Bounds on the magnetization curve of the mixed-spin (1, 1/2) Heisenberg antiferromagnet on the three-dimensional Lieb lattice

Spins 1 (A sites) and 1/2 (B sites) sit on the infinite three-dimensional Lieb lattice (a simple cubic lattice with an extra site on every bond). Its 3D cell has four sites (A, B1 to B3), and B1(0,1,0) is B1 shifted by (0,1,0) cells. Each cell's six bonds are equivalent, with J = 1: A–B1, A–B1(0,1,0), A–B2, A–B2(0,0,1), A–B3, A–B3(−1,0,0).
H = Σ J Sᵢ·Sⱼ − h Σ Sᶻᵢ counts each bond once, with ħ = 1. Bound the ground-state energy per site e at every h ≥ 0, and the field h* at which all spins become polarized.

Decimal bounds and ranges are rounded outwards (lower ends down, upper ends up). Gaps come from the rounded bounds.

Let c be the mean of ⟨S·S⟩ over the bonds, and m that of ⟨Sᶻ⟩, which by site letter is m = (1/4)m(A) + (3/4)m(B). Then e = (3/2)c − hm. A piece with total spin T has Tᶻ ≤ T, so any rising line under its levels, plotted against T, is an operator inequality in Tᶻ. Averaged over the piece's symmetry copies, it holds for these means in any state. S₁, S₂, … are a piece's spins as listed, and a sum of spins shares its letter with its quantum number.

The bond B1–A has levels −1, 1/2 at T = 1/2, 3/2, so c ≥ max[−1, (3/2)m(A) + (3/2)m(B) − 7/4].
(a) On the six-arm star {A, B1, B2, B3, B1(0,1,0), B2(0,0,1), B3(−1,0,0)}, K = S₂+…+S₇ and T = S₁+K give S₁·K = (1/2)T(T+1) − (1/2)K(K+1) − 1. Its lowest level for each T is −2, −3, −4, −1, 3 at T = 0, 1, 2, 3, 4, and Tᶻ averages to m(A) + 6m(B). So
  6c ≥ max[−4, 3m(A) + 18m(B) − 10, 4m(A) + 24m(B) − 13].

Minimizing e under these, with c ≤ 1/2, |m(A)| ≤ 1 and |m(B)| ≤ 1/2, gives a broken line:
h | optimal c | optimal m(A), m(B) | e ≥
0 to 5 | −2/3 | 7/15, 23/90 | −1 − (37/120)h
5 to 6 | −1/6 | 2/3, 7/18 | −1/4 − (11/24)h
above 6 | 1/2 | 1, 1/2 | 3/4 − (5/8)h
As e is concave in h, and its slope is at least −5/8, only the corners need proof, each by a positive combination of the inequalities:
  h = 0: e = (3/2)c ≥ −1
  h = 5: e = (1/4)(2c − 3m(A) − 3m(B)) + (1/2)(2c − m(A) − 6m(B)) ≥ −7/8 − 5/3 = −61/24
  h = 6: e = (3/10)(2c − 3m(A) − 3m(B)) + (3/10)(3c − 2m(A) − 12m(B)) ≥ −21/20 − 39/20 = −3

Trial states give upper bounds. In the cone state the spins have azimuth 0° at A, 180° at B1, 180° at B2, 180° at B3 in every cell, and one polar angle θ. So e ≤ −(3/4) sin²θ + (3/4) cos²θ − (5/8)h cos θ, which is least at cos θ = (5/24)h, up to 1.
State 1 has A down and the rest up: c = −1/2 and m = 1/8, so e ≤ −3/4 − (1/8)h.
State 2 has all spins up: c = 1/2 and m = 5/8, so e ≤ 3/4 − (5/8)h.

The pieces are added one at a time below. Gaps are relative to 0.750, the size of the trial energy at h = 0. The last column is what the inequalities allow once e is at most the trial energy, before that is rounded.
h | e ≥ from bonds | with (a) | e ≤ | gap | m over its saturated value
0 | −1.500 | −1.000 | −0.750 (state 1) | 33% | ≤ 0.58
1 | −1.875 | −1.309 | −0.875 (state 1) | 58% | ≤ 0.67
2 | −2.250 | −1.617 | −1.010 (cone) | 81% | ≤ 0.80
3 | −2.625 | −1.925 | −1.335 (cone) | 79% | 0.17 to 0.89
4 | −3.000 | −2.234 | −1.791 (cone) | 59% | 0.31 to 0.97
5 | −3.375 | −2.542 | −2.375 (state 2) | 22% | 0.44 to 1.00

Above h = 6 the lower bound equals the polarized state's energy, so h* ≤ 6. The cone is lower than that state up to h = 24/5. Small tilts εu, with u = 3, −2, −2, −2 on A, B1, B2, B3, do better. As Σ(uᵢ − uⱼ)² is 150, they change a cell's energy by ε²/2 times hΣSᵢuᵢ² − ΣJSᵢSⱼ(uᵢ − uⱼ)² = 15h − 75, which is negative for h < 5. So 5.000 ≤ h* ≤ 6.000.